Four spin-½ fermions in a row of four wells, in one dimension

Four spin-½ fermions (ħ = m = 1) move in the continuum on the whole line, in the potential v(x) = −4/cosh²(x + 3) − 5/cosh²(x + 1) − 4/cosh²(x − 1) − 5/cosh²(x − 3). They have the softened dipolar repulsion w(r) = 0.5/(r² + 1)^(3/2). E is the lowest singlet, and E′ the lowest triplet.

Bounds, including those on v and orbital energies, are rounded outwards (lower ones down, upper ones up). Gaps come from the printed numbers.

Cutting the line at ±7 with Neumann conditions can only lower E, and v ≥ −0.007 outside. With one, two, three or four particles out there, their repulsion dropped and the rest bounded as below, the energy is at least −13.064 − 0.007 = −13.071, −8.906 − 2 × 0.007 = −8.920, −4.569 − 3 × 0.007 = −4.590 or −4 × 0.007 = −0.028. So a lower bound for |x| < 7 holds on the whole line, up to −13.071.

Inside the cuts, orbitals 1 to 4 have energies of at least −4.569, −4.248, −3.721, −3.346. Dropping w gives E ≥ −2 × 4.569 − 2 × 4.248 = −17.634.

A preliminary trial state gives E ≤ −17. Bazley's inequality w ≥ P[P(w + c)⁻¹P]⁻¹P − c holds for any projection P and shift c > 0. If P keeps the orbital products with energy under the cutoff −17 + 6c, all others stay at or above −17, and a finite matrix gives the bound. Projected singly, the pairs in the orbitals (1,1,2,2), even or odd under exchange, would trade means for harmonic means:
pair | number | ⟨w⟩ | 1/⟨1/(w + 0.02)⟩ − 0.02
(1,1) even | 1 | 0.270 | 0.134
(1,2) odd | 3 | 0.044 − 0.022 ≈ 0.022 | 0.013
(1,2) even | 1 | 0.044 + 0.022 ≈ 0.066 | 0.018
(2,2) even | 1 | 0.245 | 0.092
First order is about −17.634 + 0.270 + 3 × 0.022 + 0.066 + 0.245 ≈ −16.987. The cutoff −16.88 keeps two singlets and gives −17.225. The best trial state's main configurations in the first eight orbitals have these uncertified weights.
orbitals | energy | in that matrix's lowest state | in the best trial state
(1,1,2,2) | −2 × 4.569 − 2 × 4.248 = −17.634 | 0.9991 | 0.9852
(1,2,2,4) | −4.569 − 2 × 4.248 − 3.346 = −16.411 | left out | 0.0047
(1,1,3,3) | −2 × 4.569 − 2 × 3.721 = −16.580 | left out | 0.0032
(1,2,2,3) | −4.569 − 2 × 4.248 − 3.721 = −16.786 | left out | 0.0009
(1,1,3,4) | −2 × 4.569 − 3.721 − 3.346 = −16.205 | left out | 0.0008
(1,1,2,4) | −2 × 4.569 − 4.248 − 3.346 = −16.732 | left out | 0.0008
(1,1,2,3) | −2 × 4.569 − 4.248 − 3.721 = −17.107 | 0.0009 | 0.0007
all others | – | under 0.0005 | 0.0037

Rayleigh–Ritz with walls at ±7 gives upper bounds, and gaps are relative to w's effect, 0.632.
c | cutoff | Neumann states | lower | upper | gap | time
0.02 | −16.88 | 2 | −17.23 | −16.98 | 40% | 90 ms
0.1 | −16.4 | 6 | −17.11 | −16.99 | 19% | 60 ms
0.3 | −15.2 | 19 | −17.041 | −16.996 | 7.1% | 0.10 s
0.7 | −12.8 | 91 | −17.0101 | −17.0013 | 1.4% | 0.20 s
1 | −11 | 240 | −17.0058 | −17.0018 | 0.63% | 0.34 s
1.5 | −8 | 795 | −17.0034 | −17.0022 | 0.19% | 1.0 s
So −17.0034 ≤ E ≤ −17.0022. Removing particles in turn (the least spin is lowest, by Lieb–Mattis) leaves three particles in [−13.06307, −13.06274], costing 3.93913 to 3.94066, then two particles in [−8.90591, −8.90590], costing 4.15683 to 4.15717, then one particle in [−4.56822, −4.56821], costing 4.33768 to 4.33770.

The same method encloses the other states.
state | bound without w (inside the cuts) | main orbitals and weight | lower | upper | minus E
lowest triplet | −17.107 | (1,1,2,3), 98% | −16.56018 | −16.55925 | [0.44202, 0.44415]
lowest quintet | −15.884 | (1,2,3,4), over 99% | −15.60203 | −15.60181 | [1.40017, 1.40159]
The ratio of the quintet's excitation energy to the triplet's lies in [3.152, 3.171].

Other repulsions give:
w | E | E′ − E
0.05/(r² + 1)^(3/2) | [−17.56621, −17.56617] | [0.51841, 0.51852]
0.125/(r² + 1)^(3/2) | [−17.46992, −17.46980] | [0.50596, 0.50642]
0.25/(r² + 1)^(3/2) | [−17.3125, −17.3111] | [0.4844, 0.4870]
0.75/(r² + 1)^(3/2) | [−16.7105, −16.7042] | [0.3934, 0.4056]